Cutting planes from counting electrons and coupling spins: 5 electrons in 5 orbitals of the radical [CH]=[SiH2]

The radical CH₃Si (SMILES [CH]=[SiH2]). Bond lengths in Å: C–Si 1.77; C–H3 1.09. We keep 5 electrons in 5 localized ROHF/6-31G orbitals of the doublet, and freeze the other 18. Filled in the mean field: 1 = σ(C–H3), 2 = sp(C). Half filled: 3 = π(C–Si). Empty: 4 = π*(C–Si), 5 = σ*(C–H3).

H = Σ h_pq E_pq + ½ Σ (pq|rs)(E_pq E_rs − δ_qr E_ps), where E_pq = a_p†a_q + b_p†b_q, and a and b annihilate up and down electrons. Our bounds are for this finite model, defined by these rounded integrals, with h_pq = h_qp, (pq|rs) = (qp|rs) = (rs|pq) and all others zero. All energies are in millihartree.
h11 = −2489, h22 = −2130, h33 = −1581, h44 = −1710, h55 = −1622, h12 = −139, h15 = −237, h25 = −39, h34 = −481
(11|11) = 680, (11|22) = 416, (11|33) = 308, (11|44) = 399, (11|55) = 635, (22|22) = 600, (22|33) = 328, (22|44) = 423, (22|55) = 430, (33|33) = 339, (33|44) = 355, (33|55) = 304, (44|44) = 428, (44|55) = 396, (55|55) = 642
(12|12) = 22, (13|13) = 14, (14|14) = 29, (15|15) = 158, (23|23) = 22, (24|24) = 45, (25|25) = 30, (34|34) = 110, (35|35) = 8, (45|45) = 21
(11|12) = 20, (11|25) = 39, (11|34) = 130, (22|12) = 22, (22|15) = 104, (22|25) = −12, (22|34) = 135, (33|15) = 52, (33|25) = −8, (33|34) = 21, (44|12) = 14, (44|15) = 90, (44|25) = 1, (44|34) = 86, (55|12) = 14, (55|15) = −14, (55|25) = 30, (55|34) = 129
(12|15) = 16, (12|25) = 20, (12|34) = 14, (13|14) = 19, (13|23) = 8, (13|24) = 13, (13|35) = 9, (13|45) = 14, (14|23) = 13, (14|24) = 21, (14|35) = 13, (14|45) = 22, (15|25) = −9, (15|34) = 42, (23|24) = 30, (23|35) = 4, (23|45) = 9, (24|35) = 8, (24|45) = 15, (25|34) = 7, (35|45) = 13

How far can a lower bound on the energy E of the lowest doublet be raised by linear inequalities that can be derived by hand, with no new matrix conditions? The variational 2-RDM (two-electron reduced density matrix) lower bound, or bootstrap, is a semidefinite program. Its unknowns are the one- and two-body moments (expectation values), and it minimizes ⟨H⟩ under conditions that the true state meets. The moments that it finds, the minimizer, need not be those of any state. They can be taken real, and averaged over spin rotations and the changes of orbitals' signs that leave H unchanged. For an open shell, averaging over rotations makes the program smaller but the bound weaker. We start with the sum rules ⟨N⟩ = 5, ⟨E_pq N⟩ = 5⟨E_pq⟩ and ⟨S²⟩ = ¾, and with ⟨O†O⟩ ≥ 0 for every O that removes two electrons (the P condition), adds two (Q) or moves one (G). At each step we try several further conditions, and keep the cheapest that gains at least two thirds as much as the best.

For orbital 1, say, α1 = a1†a1, β1 = b1†b1, n1 = E11, q1 = n1 − 1, S1 is its spin, and s1 and d1 project on single and double occupation. A configuration lists the number of electrons in each orbital. The upper bound comes from a trial state, here the lowest doublet eigenvector, at −6737.966. Its main configurations, with their weights rounded down, are 21200 73.9%, 21110 14.6%, 12200 5.2%, 21020 3.9%, 12110 0.63%, 01202 0.56%. Numbers are computed in floating point unless they are called proved. Proved bounds are rounded outwards. Unproved energies and gains can be off by 1 in their last digit, as we round them so that they add up. Working uses the printed numbers, an expectation value given without working uses the unrounded moments, and a 0 may be a small number rounded.

Step 1. P, Q and G give −6746.196, which leaves a gap of 8.230. We show a few of the moments, rounded, in units of 10⁻⁴. We mostly pick ones that differ a lot from the trial state's, or that a test below depends on.
moment | meaning | trial state | minimizer
d4 | π*(C–Si) doubly occupied | 434 | 582
d5 | σ*(C–H3) doubly occupied | 74 | 123
q2 | excess electrons in sp(C) | 619 | 1152
s2 | sp(C) singly occupied | 9370 | 8795
s3 | π(C–Si) singly occupied | 1573 | 1931
q3n4 | excess electrons in π(C–Si) times electrons in π*(C–Si) | −855 | −1109
E51² | a pair from σ(C–H3) to σ*(C–H3) | −1648 | −1899
Against the trial state, the minimizer changes the terms of H that move no electrons by −1.70. Among the others, it saves most on moving a pair from σ(C–H3) to σ*(C–H3) (−3.97), then a pair from π(C–Si) to π*(C–Si) (−3.15), then two electrons from σ(C–H3) and π(C–Si) to π*(C–Si) and σ*(C–H3) (−2.59).

To find the numbered tests, we scan thousands of simple inequalities at the minimizer, and pick a few that it breaks, favouring short ones with a large estimated gain.

(1) X = α3 + β3 + α4 − 1 takes integer values, so X(X − 1) ≥ 0.
⟨½X(X − 1)⟩ = ⟨1 − α3 − β3 − α4 + α3β3 + α3α4 + β3α4⟩ = 10000 − 8541 − 8541 − 1170 + 7575 + 63 + 552 = −62, which is impossible. The trial state gives 3.7.

(2) W = S3·S4 − 3 S2·S4 vanishes unless π*(C–Si) has an unpaired electron. If only orbital 3 has one too, W ≥ −¾, and if only 2 has, W ≥ −¾. If both have, W is −½ in the quartet and ½ ± ½√13 in the doublets. So, rounding down, W ≥ −(11/8) s4.
⟨(11/8) s4 + S3·S4 − 3 S2·S4⟩ = (11/8)(1177) + (−734) − 3(452) ≈ −472, which is impossible. The trial state gives 319. Mixing in 472/791 ≈ 60% of the trial state would repair it, so alone it can close at most that much of the gap.

(3) The spin of σ*(C–H3) can't pair fully with σ(C–H3) and π*(C–Si) at once. They have spin j ≤ 1, and its product with a spin ½ is at least −(j + 1)/2. So S5·(S1 + S4) ≥ −s5.
⟨s5 + S1·S5 + S4·S5⟩ = 10 + (−10) + (−19) = −19, which is impossible. The trial state gives 23.3. So alone it can close at most 19/42.3 ≈ 45% of the gap.

A triangle inequality says that the probabilities of an occupation pattern on three spin orbitals and of its opposite have a nonnegative sum.
A condition's cost is its number of Lagrange multipliers: one for an equation or inequality, and r(r + 1)/2 for each spin block with r rows, which makes 1000 for P, Q and G. Its gain is the rise in the bound when we add it and solve again.
condition | cost | gain
(1) alone | 1 | 0.411
(2) alone | 1 | 0.419
(3) alone | 1 | 0.107
(1) for every choice of orbitals | 20 | 0.411
(3) for every choice of orbitals | 30 | 0.107
(2) for every choice of orbitals | 60 | 0.620
all triangle inequalities | 240 | 0.482
We keep (2) alone, and the gap falls to 7.811.

Step 2.
moment | meaning | trial state | minimizer
d4 | π*(C–Si) doubly occupied | 434 | 533
d5 | σ*(C–H3) doubly occupied | 74 | 119
s2 | sp(C) singly occupied | 9370 | 9004
s3 | π(C–Si) singly occupied | 1573 | 1847
E51² | a pair from σ(C–H3) to σ*(C–H3) | −1648 | −1883

(4) The spin of sp(C) can couple to π*(C–Si) only while that holds one electron, and S2·S4 is −¾ in a singlet and ¼ in a triplet. So S2·S4 ≤ ¼ s4.
⟨¼ s4 − S2·S4⟩ = ¼(1349) − 389 ≈ −52, which is impossible. The trial state gives 25.9. So alone it can close at most 52/77.9 ≈ 67% of the gap.

(5) W = S4·S5 − S3·S5 vanishes unless σ*(C–H3) has an unpaired electron. If only orbital 4 has one too, W ≥ −¾, and if only 3 has, W ≥ −¼. If both have, W is 0 in the quartet and ±½√3 in the doublets. So, rounding down, W ≥ −⅞ s5.
⟨⅞ s5 + S4·S5 − S3·S5⟩ = ⅞(15) + (−31) − 34 ≈ −52, which is impossible. The trial state gives 22.7. So alone it can close at most 52/74.7 ≈ 70% of the gap.

(6) X = α3 + β3 + β4 + β5 − α5 − 1 takes integer values, so X(X − 1) ≥ 0.
⟨½X(X − 1)⟩ = ⟨1 − α3 − β3 − β4 + 2 α5 − β5 + α3β3 + α3β4 + β3β4 − α3α5 − β3α5 + α3β5 + β3β5 − β4α5 + β4β5 − α5β5⟩ = 10000 − 8604 − 8604 − 1207 + 2(126) − 126 + 7681 + 575 + 117 − 83 − 60 + 60 + 83 − 78 + 58 − 119 = −55, which is impossible. The trial state gives 15.6. So alone it can close at most 55/70.6 ≈ 78% of the gap.

condition | cost | gain
(4) alone | 1 | 0.248
(5) alone | 1 | 0.194
(6) alone | 1 | 0.375
(4), (5) and (6) | 3 | 0.747
(4) for every choice of orbitals | 20 | 0.397
(1) for every choice of orbitals | 20 | 0.323
(5) for every choice of orbitals | 60 | 0.239
(6) for every choice of orbitals | 60 | 0.375
all triangle inequalities | 240 | 0.562
We keep (4), (5) and (6), and the gap falls to 7.064.

Step 3.
moment | meaning | trial state | minimizer
q2 | excess electrons in sp(C) | 619 | 840
s2 | sp(C) singly occupied | 9370 | 9135
S1·S3 | spin correlation of σ(C–H3) and π(C–Si) | −34 | 9
S2·S5 | spin correlation of sp(C) and σ*(C–H3) | 4 | 37
E51² | a pair from σ(C–H3) to σ*(C–H3) | −1648 | −1886

(7) While σ*(C–H3) holds one electron, the other orbitals have spin 0 or 1, to make ½ in all. Then S5·S = ½(S² + S5² − (S − S5)²) is ¾ or −¼. So S5·S ≤ ¾ s5.
⟨S5·S⟩ = ⟨¾ s5 + S1·S5 + S2·S5 + S3·S5 + S4·S5⟩ = ¾(32) + (−11) + 37 + 20 + (−8) = 62
⟨¾ s5 − S5·S⟩ = ¾(32) − 62 = −38, which is impossible. The trial state gives 20.6. So alone it can close at most 38/58.6 ≈ 65% of the gap.

(8) Let T = S1 + S5, the spin of σ(C–H3) and σ*(C–H3), and R = S − T. They must couple to spin ½, so T·S = ½(S² + T² − R²) is 0 if T² = 0, and otherwise has these ranges: T² = ¾, −¼ to ¾; T² = 2, −½ to 1. So T² − T·S ≥ 0.
⟨T·R⟩ = ⟨S1·S2 + S1·S3 + S1·S4 + S2·S5 + S3·S5 + S4·S5⟩ = 16 + 9 + 40 + 37 + 20 + (−8) = 114
With T·S = T² + T·R, ⟨T² − T·S⟩ = ⟨−T·R⟩ = −114, which is impossible. The trial state gives 40. So alone it can close at most 114/154 ≈ 74% of the gap.

(9) The spin of sp(C) can couple to σ*(C–H3) only while that holds one electron. So S2·S5 ≤ ¼ s5.
⟨¼ s5 − S2·S5⟩ = ¼(32) − 37 = −29, which is impossible. The trial state gives 8.5. So alone it can close at most 29/37.5 ≈ 77% of the gap.

condition | cost | gain
(7) alone | 1 | 0.079
(8) alone | 1 | 0.176
(9) alone | 1 | 0.096
(7), (8) and (9) | 3 | 0.206
(7) for every choice of orbitals | 5 | 0.140
(8) for every choice of orbitals | 10 | 0.176
(9) for every choice of orbitals | 20 | 0.139
(1) for every choice of orbitals | 20 | 0.065
all triangle inequalities | 240 | 0.214
We keep (8) alone, and the gap falls to 6.888.

In one more step we solve with 4 conditions, but the one that we would keep narrows the gap by under 1%. We stop without it.

Erdahl's T1 condition is ⟨O†O + OO†⟩ ≥ 0 for any sum O of products of three annihilators. The three-body terms cancel. T2 is like T1, but for products of a creator followed by two annihilators. T2′ extends T2 by letting each of its two squares add its own single annihilators, on any of the same orbitals, to O.
These three additions cost 5, and close 16% of the gap. Leaving out each addition in turn would lose 0.000, 0.834 and 0.176. So (2) could now be dropped. For comparison, P, Q and G would leave 1.415 with all of T1 at a cost of 875, or 0.223 with all of T2′ at a cost of 10455. On top of all of T2′, our inequalities would add next to nothing.

For the member of the multiplet with Sz = S, which S₊ annihilates, instead of the average over rotations, P, Q and G alone would cost 2795 and leave an energy gap of 2.765.

For the conditions that we kept, the Lagrange multipliers write H as a constant plus terms with nonnegative expectation values (a sum-of-squares certificate, too long to print). Rounding them and the trial state, checking in exact arithmetic and rounding the result outwards proves −6744.854 ≤ E ≤ −6737.966.
Evaluating the certificate in the trial state shows where the remaining gap is, rounded so as to add up: 1.285 in P, 1.743 in Q, 3.320 in G, 0.424 in (4), (5) and (6) and 0.116 in (8). The other condition has under 0.001.